The 3dπ level of FHe¹⁰⁺ at R = 2 bohr

An electron in ℝ³ has H = −½Δ − 9/r_A − 2/r_B in atomic units, with A and B fixed 2 apart. In ξ = (r_A+r_B)/2 and η = (r_B−r_A)/2, 3dπ has axial angular momentum m = 1, no node in ξ and one node in η. We enclose the 3dπ eigenvalue E.

Bounds are rounded outwards (lower ones down, upper ones up). Gaps and percentages come from the printed numbers, unless stated otherwise.

At R = 0 the level is the 3d state of charge 11, at −121/18. 2pπ and 3dπ never cross, so at large R they end at −81/8 (n = 2 on A) and −9/2 (n = 3 on A), 3dπ with parabolic numbers n₁ = 0, n₂ = 1. The multipole series −9/2 − 2/R − 1/R² + 2/(9R³) estimates −5.722, without proof.

With E = −(1/2)p², 2r_Ar_B(H−E) splits into
X = −∂(ξ²−1)∂ + 1/(ξ²−1) + p²(ξ²−1) − 22ξ on ξ > 1 and Y = −∂(1−η²)∂ + 1/(1−η²) + p²(1−η²) − 14η on |η| < 1.
Let α be X's lowest eigenvalue, and β Y's second. Both grow with p, and they cancel at the p of 3dπ. So any p and λ with α ≥ λ ≥ −β prove E ≥ −(1/2)p², and the reverse inequalities prove the reverse.

For a lower bound take p = 3.39 and λ = −13.4, and put ν = 22/2p = 1100/339 and x = 6.78(ξ−1). Expand in Laguerre functions, f = √x e^(−x/2) Σ cₖLₖ⁽¹⁾(x), whose squared norms go as the binomials C(k+1,1). X is the diagonal 13.56(k+1) − ν(ν−1) − 22, plus D†D with D = x d/dx + x/2 − 761/339, minus 3.39/(x+13.56). D†D is a sum of squares that link neighbouring k. The last term is −1/4 plus more squares, since f²x/(x+13.56) is the minimum of (f−d)² + xd²/13.56 over a second series d with coefficients dₖ. Dropping the squares that reach k ≥ 2 can only lower X + 13.4. It leaves a diagonal tail ≥ 24.5 and this form, exact in the proof and rounded here:
−2.574c₀² + 21.97c₁² + (1.745c₀ + 2c₁)² + 0.25(c₀ − d₀)² + 0.5(c₁ − d₁)² + 0.03687(d₀ − d₁)².
Gaussian elimination, here and below on the exact form, gives the pivots 0.287 (d₀), 0.502 (c₀), 0.530 (d₁), 2.09 (c₁). Each negative one counts an eigenvalue under λ, and with no negative pivot, α ≥ −13.4.

On series Σ (2l+1)uₗPₗ⁽¹⁾(η) of associated Legendre functions, Y − 13.4 has the form Σ C(l+1,2)[(2l+1)(l²+l−27.4)uₗ² + 14(l+2)(uₗ−uₗ₊₁)² + 11.4921(l+2)(l+3)(uₗ−uₗ₊₂)²/(2l+3)]. Dropping the squares that reach l ≥ 8 leaves a tail ≥ 44.6 and this symmetric 7×7 band matrix:
l | diagonal | to l+1 | to l+2 | pivot
1 | −6.619 | −42 | −27.58 | −6.62
2 | −12.50 | −168 | −98.50 | 254
3 | 198.6 | −420 | −229.8 | 313
4 | 1131 | −840 | −438.8 | 537
5 | 3711 | −1470 | −742.6 | 1099
6 | 8247 | −2352 | – | 2621
7 | 15107 | – | – | 8569
With one negative pivot, β ≥ 13.4 and E ≥ −(1/2)(3.39)² ≥ −5.75.

For an upper bound keep every square, but set the coefficients with k ≥ 2 or l ≥ 8 to zero, which can only raise α and β. At p = 3.36, λ = −13.5 and ν = 275/84, X + 13.5 gives
−2.754c₀² + 21.37c₁² + (1.774c₀ + 2c₁)² + 2(0.7738c₁)² + 0.25(c₀ − d₀)² + 0.5(c₁ − d₁)² + 0.03720(d₀ − d₁)² + 0.1116d₁²,
which is about −0.18 at (d₀, c₀, d₁, c₁) = (5, 6, 0, −1), so α < −13.5. Y − 13.5 gives Σ C(l+1,2)[(2l+1)(l²+l−27.5)uₗ² + 14(l+2)(uₗ−uₗ₊₁)² + 11.2896(l+2)(l+3)(uₗ−uₗ₊₂)²/(2l+3)]:
l | diagonal | to l+1 | to l+2 | pivot
1 | −7.405 | −42 | −27.10 | −7.40
2 | −15.73 | −168 | −96.77 | 222
3 | 189.9 | −420 | −225.8 | 288
4 | 1113 | −840 | −431.1 | 440
5 | 3678 | −1470 | −729.5 | 369
6 | 9350 | −2352 | – | −9652
7 | 20253 | – | – | 24680
With 2 negative pivots, β < 13.5 and E < −5.64.

Keeping N Laguerre and L Legendre terms, and tuning p, gives these bounds on E. The spreads are the distances between the two bounds on α, and on β, at the true p.
N | L | α spread | β spread | lower | upper | gap/(−E) | time
0 | 0 | – | – | −29.8 | none | – | 5 ms
2 | 3 | 0.02 | 10 | −11.0 | −4.9 | 107% | 7 ms
2 | 5 | 0.02 | 2 | −6.42 | −5.63 | 14% | 8 ms
2 | 7 | 0.02 | 0.05 | −5.714 | −5.693 | 0.37% | 6 ms
3 | 9 | 7×10⁻⁶ | 0.0002 | −5.695692 | −5.695626 | 0.0012% | 9 ms
3 | 11 | 7×10⁻⁶ | 4×10⁻⁷ | −5.6956314 | −5.6956291 | 4.0×10⁻⁵% | 10 ms
4 | 11 | 5×10⁻⁸ | 4×10⁻⁷ | −5.69562971 | −5.69562958 | 2.3×10⁻⁶% | 10 ms
The first row, with no squares, solves 4p + 11/p − 121/p² = 30.25. With long cuts but one whole group of squares omitted, the bound is −12.9 without 14(1−η) (126% too low), −11.9 without p²(1−η²) (109% too low), −6.36 without D†D (12% too low) and −5.707 without the differences of the dₖ (0.20% too low). The estimate −5.722 was 0.46% too low.

Uncertified, the eigenfunctions of X and Y for 3dπ have ⟨ξ⟩ = 1.383, ⟨ξ²⟩ = 1.980, ⟨η⟩ = 0.305 and ⟨η²⟩ = 0.270. So ⟨1/r_A⟩ = (1.383 + 0.305)/(1.980 − 0.270) = 0.987, ⟨1/r_B⟩ = (1.383 − 0.305)/(1.980 − 0.270) = 0.630. Their unrounded values give ⟨−½Δ⟩ = 4.44 and, by the virial theorem, dE/dR = 0.63.

Changing the number of η nodes from 1, cuts that reach a gap of 0.01% before rounding give:
level | ξ, η nodes | p | N | L | E
2pπ | 0, 0 | 4.7 | 2 | 9 | [−11.110, −11.109]
3dπ | 0, 1 | 3.4 | 3 | 9 | [−5.6957, −5.6956]
4fπ | 0, 2 | 2.8 | 3 | 9 | [−3.8862, −3.8859]
5gπ | 0, 3 | 2.3 | 4 | 9 | [−2.5859, −2.5857]
6hπ | 0, 4 | 1.9 | 5 | 9 | [−1.7418, −1.7416]